Density-matrix bounds for H₂CNBr as it twists about C–N, (6e, 6o)

The model geometry is planar Cs, with these bond lengths in Å: C–N 1.27; N–Br 1.89; C–H1 1.09; C–H2 1.09. Angles: Br–N–C 115°, H1–C–N 126°, H2–C–N 116°. Dihedral: H1–C–N–Br 0°. From there the two halves turn rigidly about C–N, until the dihedral H1–C–N–Br is θ = 0°, 20°, 40°, 55°, 70°, 80° and 90°. At each point H is the Coulomb Hamiltonian of 6 electrons in the 6 natural orbitals of a singlet CASSCF/cc-pVDZ solution, with 22 inner orbitals kept full. This finite model is defined by its integrals in double precision, and its lower bounds say nothing about the continuum.

Orbitals at 0° (main atomic weights):
1: σ(C–N, C–H2); C 2s 26%, H2 1s 26%, N 2p 24%
2: σ(C–N, C–H2); C 2p 47%, N 2p 30%
3: π(C–N); N 2p 55%, C 2p 43%
4: π*(C–N); C 2p 55%, N 2p 43%
5: σ*(C–N); C 2s 35%, N 2p 20%, C 2p 17%
6: σ*(C–H2); H2 1s 45%, C 2p 39%

E(θ) is H's lowest singlet eigenvalue, in millihartree (mEh) from −2665.809 hartree. The correlation energy will mean its depth below the restricted Hartree–Fock solution of H that is reached from Φ, the closed-shell determinant of these orbitals with most weight in that state. How do the lower bounds hold up along this path, and do MP2 or coupled cluster fall below them?

Energy bounds are rounded outwards (lower ones down, upper ones up), and MP2, CCSD and CCSD(T) energies towards E. The bounds' gaps, and the percentages that follow, come from the printed numbers.

⟨H⟩ is linear in the one- and two-electron density matrices (the moments), so its minimum under conditions that every state obeys is a lower bound, here certified in interval arithmetic. The minimizing moments are called the optimum. With annihilators a, occupations n = a†a and their total N, ⟨B†B⟩ ≥ 0 for any linear combination B of monomials aa (D), a†a† (Q) or a†a (G). For aaa (T1) or a†aa (T2), the three-electron terms cancel in ⟨B†B + BB†⟩ ≥ 0. The moments are spin-invariant, and obey the sum rules ⟨X(N − 6)⟩ = ⟨XS_z⟩ = 0 for X = 1 or a†a.

Full CI gives the trial state Ψ, which is numerically exact, so the gaps below are the lower bounds' own slack.
θ | natural occupations | weight of Φ | correlation energy | E ≤
0° | 1.98 1.98 1.93 0.07 0.02 0.02 | 0.94 | 86.2 | −86.594
20° | 1.98 1.98 1.92 0.08 0.02 0.02 | 0.94 | 86.6 | −80.025
40° | 1.98 1.98 1.92 0.08 0.02 0.02 | 0.94 | 87.8 | −60.676
55° | 1.98 1.98 1.91 0.09 0.02 0.02 | 0.94 | 89.1 | −38.535
70° | 1.98 1.98 1.90 0.11 0.02 0.02 | 0.93 | 90.4 | −11.202
80° | 1.98 1.98 1.89 0.11 0.02 0.02 | 0.93 | 90.1 | 8.631
90° | 1.98 1.98 1.90 0.10 0.02 0.02 | 0.93 | 84.8 | 27.034

Lower bounds, with each gap as a share of the correlation energy:
θ | DQ | DQG | DQG+T1 | DQG+T1+T2
0° | −302 (250%) | −91.86 (6.1%) | −87.738 (1.3%) | −86.763 (0.20%)
20° | −295 (248%) | −85.37 (6.2%) | −81.173 (1.3%) | −80.193 (0.19%)
40° | −272 (241%) | −66.25 (6.3%) | −61.833 (1.3%) | −60.840 (0.19%)
55° | −246 (233%) | −44.38 (6.6%) | −39.700 (1.3%) | −38.695 (0.18%)
70° | −213 (223%) | −17.38 (6.8%) | −12.371 (1.3%) | −11.354 (0.17%)
80° | −188.0 (218%) | 2.31 (7.0%) | 7.475 (1.3%) | 8.486 (0.16%)
90° | −164.0 (225%) | 21.17 (6.9%) | 26.013 (1.2%) | 26.904 (0.15%)
mean seconds | 0.08 | 0.2 | 0.3 | 1.8

Next is the DQG optimum, uncertified. An eigenvalue is the least value of a condition's mean square over B with coefficients of norm 1 (– if above −10⁻⁵).
θ | DQG gap | largest difference from Ψ's occupations | T1 eigenvalue | T2 eigenvalue | gap closed by T1
0° | 5.266 | 0.0074 | −0.0037 | −0.0055 | 78%
20° | 5.345 | 0.0076 | −0.0037 | −0.0055 | 79%
40° | 5.574 | 0.0084 | −0.0038 | −0.0056 | 79%
55° | 5.845 | 0.0094 | −0.0039 | −0.0061 | 80%
70° | 6.178 | 0.011 | −0.0042 | −0.0066 | 81%
80° | 6.321 | 0.011 | −0.0042 | −0.0068 | 82%
90° | 5.864 | 0.0093 | −0.0039 | −0.0062 | 83%

At 0°, Ψ has the leading weights |222000⟩ 0.945, |220200⟩ 0.030, |211110⟩ 0.0049 (digits are occupations of that point's natural orbitals, in order). The DQG optimum violates T2, for example on orbitals 1, 2 [σ(C–N, C–H2)], 4 [π*(C–N)], 5 [σ*(C–N)] and 6 [σ*(C–H2)]. Take B₁ = a†₄↓a₆↑a₁↑ and B₂ = a†₄↓a₅↑a₂↑ (braces are anticommutators).
rounded mean of | Ψ | DQG
{B₁†, B₁} = n₁↑(1−n₄↓)n₆↑ + (1−n₁↑)n₄↓(1−n₆↑) = n₄↓ − n₁↑n₄↓ + n₁↑n₆↑ − n₄↓n₆↑ | 0.0061 | 0.0074
{B₂†, B₂} = n₂↑(1−n₄↓)n₅↑ + (1−n₂↑)n₄↓(1−n₅↑) | 0.0043 | 0.0018
{B₁†, B₂} = [(1−n₄↓) + n₄↓]a†₁↑a†₆↑a₅↑a₂↑ = a†₁↑a†₆↑a₅↑a₂↑ | 0.0046 | 0.0049
In the last column the cross term's size exceeds the Cauchy–Schwarz limit √(0.0074×0.0018) = 0.0036. For B = B₁ − 2B₂, ⟨B†B + BB†⟩ = 0.0074 + 4×0.0018 − 4×0.0049 = −0.0050, against 0.0049 in Ψ. Alone, this 2×2 block gives E ≥ −91.77, closing 1.7% of the gap.

That optimum also violates T1, for example on orbitals 1 [σ(C–N, C–H2)], 3 [π(C–N)] and 4 [π*(C–N)]. Take B₁ = a₃↑a₁↓a₁↑ and B₂ = a₄↓a₄↑a₃↑.
rounded mean of | Ψ | DQG
{B₁†, B₁} = n₁↑n₁↓n₃↑ + (1−n₁↑)(1−n₁↓)(1−n₃↑) = 1 − n₁↑ − n₁↓ − n₃↑ + n₁↑n₁↓ + n₁↑n₃↑ + n₁↓n₃↑ | 0.9523 | 0.9522
{B₂†, B₂} = n₃↑n₄↑n₄↓ + (1−n₃↑)(1−n₄↑)(1−n₄↓) | 0.0006 | −0.0001
{B₁†, B₂} = [n₃↑ + (1−n₃↑)]a†₁↑a†₁↓a₄↓a₄↑ = a†₁↑a†₁↓a₄↓a₄↑ | −0.0150 | −0.0306
The last column's −0.0001 for B₂ is already impossible, and the cross term makes it worse. For B = B₁ + 19B₂, ⟨B†B + BB†⟩ = 0.9522 − 361×0.0001 − 38×0.0306 = −0.2467, against 0.5989 in Ψ. Alone, this 2×2 block gives E ≥ −91.80, closing 1.1% of the gap.

At 80°, where the DQG gap is largest in mEh, Ψ has the leading weights |222000⟩ 0.926, |220200⟩ 0.048, |121110⟩ 0.0042. The DQG optimum violates T1, for example on orbitals 1 [σ(C–N)], 2 [σ(C–H2)] and 5, 6 [σ*(C–N, C–H2)]. Take B₁ = a₅↓a₅↑a₂↑, B₂ = a₆↓a₆↑a₂↑ and B₃ = a₆↑a₅↓a₁↑.
rounded mean of | Ψ | DQG
{B₁†, B₁} = n₂↑n₅↑n₅↓ + (1−n₂↑)(1−n₅↑)(1−n₅↓) = 1 − n₂↑ − n₅↑ − n₅↓ + n₂↑n₅↑ + n₂↑n₅↓ + n₅↑n₅↓ | 0.0055 | 0.0047
{B₂†, B₂} = n₂↑n₆↑n₆↓ + (1−n₂↑)(1−n₆↑)(1−n₆↓) | 0.0055 | 0.0042
{B₃†, B₃} = n₁↑n₅↓n₆↑ + (1−n₁↑)(1−n₅↓)(1−n₆↑) | 0.0048 | 0.0041
{B₁†, B₂} = [n₂↑ + (1−n₂↑)]a†₅↑a†₅↓a₆↓a₆↑ = a†₅↑a†₅↓a₆↓a₆↑ | 0.0027 | 0.0035
{B₁†, B₃} = −[n₅↓ + (1−n₅↓)]a†₂↑a†₅↑a₆↑a₁↑ = −a†₂↑a†₅↑a₆↑a₁↑ | −0.0042 | −0.0048
{B₂†, B₃} = −[n₆↑ + (1−n₆↑)]a†₂↑a†₆↓a₅↓a₁↑ = −a†₂↑a†₆↓a₅↓a₁↑ | −0.0013 | −0.0006
For B = B₁ − B₂ + B₃, the last column gives ⟨B†B + BB†⟩ = 0.0047 + 0.0042 + 0.0041 − 2×0.0035 − 2×0.0048 + 2×0.0006 = −0.0024, against 0.0046 in Ψ. Alone, this 3×3 block gives E ≥ 2.47, closing 2.5% of the gap.

That optimum also violates T2, for example on orbitals 1 [σ(C–N)], 2 [σ(C–H2)], 4 [π*(C–N)] and 5, 6 [σ*(C–N, C–H2)]. Take B₁ = a†₄↓a₆↑a₁↑ and B₂ = a†₄↓a₅↑a₂↑.
rounded mean of | Ψ | DQG
{B₁†, B₁} = n₁↑(1−n₄↓)n₆↑ + (1−n₁↑)n₄↓(1−n₆↑) = n₄↓ − n₁↑n₄↓ + n₁↑n₆↑ − n₄↓n₆↑ | 0.0056 | 0.0061
{B₂†, B₂} = n₂↑(1−n₄↓)n₅↑ + (1−n₂↑)n₄↓(1−n₅↑) | 0.0044 | 0.0029
{B₁†, B₂} = [(1−n₄↓) + n₄↓]a†₁↑a†₆↑a₅↑a₂↑ = a†₁↑a†₆↑a₅↑a₂↑ | 0.0042 | 0.0048
In the last column the cross term's size exceeds the Cauchy–Schwarz limit √(0.0061×0.0029) = 0.0042. For B = 2B₁ − 3B₂, ⟨B†B + BB†⟩ = 4×0.0061 + 9×0.0029 − 12×0.0048 = −0.0071, against 0.0116 in Ψ. Alone, this 2×2 block gives E ≥ 2.35, closing 0.6% of the gap.

At 90°, Ψ has the leading weights |222000⟩ 0.934, |220200⟩ 0.041, |121101⟩ 0.0063. The DQG optimum violates T1, for example on orbitals 1 [σ(C–N)], 2 [σ(C–H2)], 4 [π*(C–N)] and 5 [σ*(C–H2)]. Take B₁ = a₅↑a₄↑a₁↓ and B₂ = a₅↑a₄↑a₂↓.
rounded mean of | Ψ | DQG
{B₁†, B₁} = n₁↓n₄↑n₅↑ + (1−n₁↓)(1−n₄↑)(1−n₅↑) = 1 − n₁↓ − n₄↑ − n₅↑ + n₁↓n₄↑ + n₁↓n₅↑ + n₄↑n₅↑ | 0.0043 | 0.0041
{B₂†, B₂} = n₂↓n₄↑n₅↑ + (1−n₂↓)(1−n₄↑)(1−n₅↑) | 0.0020 | 0.0013
{B₁†, B₂} = [n₄↑n₅↑ − (1−n₄↑)(1−n₅↑)]a†₁↓a₂↓ = −(1 − n₄↑ − n₅↑)a†₁↓a₂↓ | 0.0019 | 0.0032
In the last column the cross term's size exceeds the Cauchy–Schwarz limit √(0.0041×0.0013) = 0.0023. For B = B₁ − B₂, ⟨B†B + BB†⟩ = 0.0041 + 0.0013 − 2×0.0032 = −0.0010, against 0.0025 in Ψ. Alone, this 2×2 block, the better of two tried, gives E ≥ 21.21, closing 0.7% of the gap.

MP2, CCSD (iterated from the CISD amplitudes) and CCSD(T) are floating-point values for the same H, on the restricted Hartree–Fock solution that Φ relaxes to.
θ | HOMO–LUMO gap (hartree) | MP2 | CCSD | CCSD(T)
0° | 0.73 | −67.6 | −86.18 | −86.32
20° | 0.72 | −60.7 | −79.60 | −79.74
40° | 0.69 | −40.3 | −60.22 | −60.39
55° | 0.66 | −16.9 | −38.01 | −38.24
70° | 0.62 | 12.1 | −10.56 | −10.90
80° | 0.60 | 32.8 | 9.42 | 8.93
90° | 0.62 | 49.2 | 27.95 | 27.31
All the values shown lie above the upper bounds, and so above E.

One point's lower bound and another's upper bound enclose E(90°) − E(0°), which the trial energies put at 113.628.
conditions | at least | at most | width over that
DQG | 21.17 − (−86.594) = 107.764 | 27.034 − (−91.86) = 118.894 | 9.8%
DQG+T1 | 26.013 − (−86.594) = 112.607 | 27.034 − (−87.738) = 114.772 | 1.9%
DQG+T1+T2 | 26.904 − (−86.594) = 113.498 | 27.034 − (−86.763) = 113.797 | 0.26%
DQG proves that 0° is the lowest of these points in this orbital space, whereas DQ cannot rule out 20°, 40°, 55°, 70°, 80° or 90°.